The saturation field of the spin-3/2 Heisenberg chain with biquadratic and bicubic exchange

Each site n ∈ ℤ has a spin Sₙ of length 3/2 (ħ = 1), and

H = H₀ − h Sᶻ_total, with H₀ = Σₙ [Sₙ·Sₙ₊₁ − 0.2 (Sₙ·Sₙ₊₁)² + 0.05 (Sₙ·Sₙ₊₁)³].

Bracket h_sat, the least h at which the polarized state is a ground state.

Bounds and percentage ranges are rounded outwards (lower ends down, upper ends up). Excesses come from the printed numbers.

The polarized state has ⟨H₀⟩ = 9/4 − 0.2 × 81/16 + 0.05 × 729/64 = 2313/1280 per site. A magnon (one spin lowered by a step) of momentum k costs h + T(k), with T(k) = −861/320 + (861/320) cos k.

With u = cos k, h + T = h + (861/320)u − 861/320. This is h at k = 0 and h − 861/160 at k = π. Over all k, the largest root in h occurs at k = π. Below it a magnon lowers the energy, so h_sat ≥ h₁ = 5.38125, where h + T = (861/320)(u + 1).

N magnons that change H₀ by E prove h_sat ≥ −E/N. A site named twice is lowered twice. On Bloch sums of the magnon pairs S₁S₁, S₁S₂, S₁S₃ and S₁S₄ with momentum 0, H₀ changes by [[−8.53125, 2.84375√3, 0, 0], [2.84375√3, −1771/320, 861/320, 0], [0, 861/320, −5.38125, 861/320], [0, 0, 861/320, −5.38125]], with lowest level at most −12.6231, so h_sat ≥ 6.3115, above h₁. Each row below limits the span from the first magnon to the last, in sites, which cramps the larger N.

N | greatest span | states | momentum | mean span | h_sat ≥ | above h₁?
2 | 48 | 49 | 0 | 0.6 | 6.3186 | yes
3 | 24 | 325 | π | 1.0 | 6.6521 | yes
4 | 12 | 454 | 0 | 3.5 | 6.4437 | yes
5 | 8 | 478 | π | 4.5 | 6.5259 | yes
6 | 6 | 392 | 0 | 4.4 | 6.5090 | yes

The three magnons favour S₁S₁S₁ (35%), S₁S₁S₂ (20%) and S₁S₂S₂ (20%), with the rest spread over other configurations.

From above, H is the sum of the translates of

K = S₁·S₂ − (1/5) (S₁·S₂)² + (1/20) (S₁·S₂)³ − h[(1/2) (Sᶻ₁ + Sᶻ₂)],

whose polarized state lies below all its states with 1, 2, 3 and 4 magnons beyond h ≈ 5.381, 7.109, 7.338 and 3.555 respectively (no larger number needs more than the highest of these), so h_sat ≤ 7.338. Longer runs of sites, and added terms that cancel between translates, give these upper bounds:

cluster | equal shares | best terms added | excess over 6.6521 | time
S₁S₂ | 7.338 | 7.338 | 10% | 0.05 s
S₁S₂S₃ | 8.502 | 7.083 | 6.5% | 0.1 s
S₁…S₄ | 8.228 | 6.882 | 3.5% | 0.2 s

So 6.6521 ≤ h_sat ≤ 6.882, which exceeds h₁ by 23.6 to 27.9%. The lower bound comes from the row with N = 3 and greatest span 24, and the upper from the row S₁…S₄, by separate certificates that are not printed.

With coupling g on (Sₙ·Sₙ₊₁)³, and 2, 3 and 4 magnons kept within spans of only 32, 16 and 10 sites, which can understate or hide their binding:

g | h₁ | reached at | from 2 to 4 magnons | best upper bound on S₁…S₄
0.025 | 1533/320 ≈ 4.7906 | k = π | 5.7810 (N = 3) | 5.9940
0.075 | 1911/320 ≈ 5.9719 | k = π | 7.5342 (N = 3) | 7.7773
0.1 | 6.5625 | k = π | 8.4227 (N = 3) | 8.6781
0.15 | 7.74375 | k = π | 10.2100 (N = 3) | 10.4893
0.2 | 8.925 | k = π | 12.0048 (N = 3) | 12.3082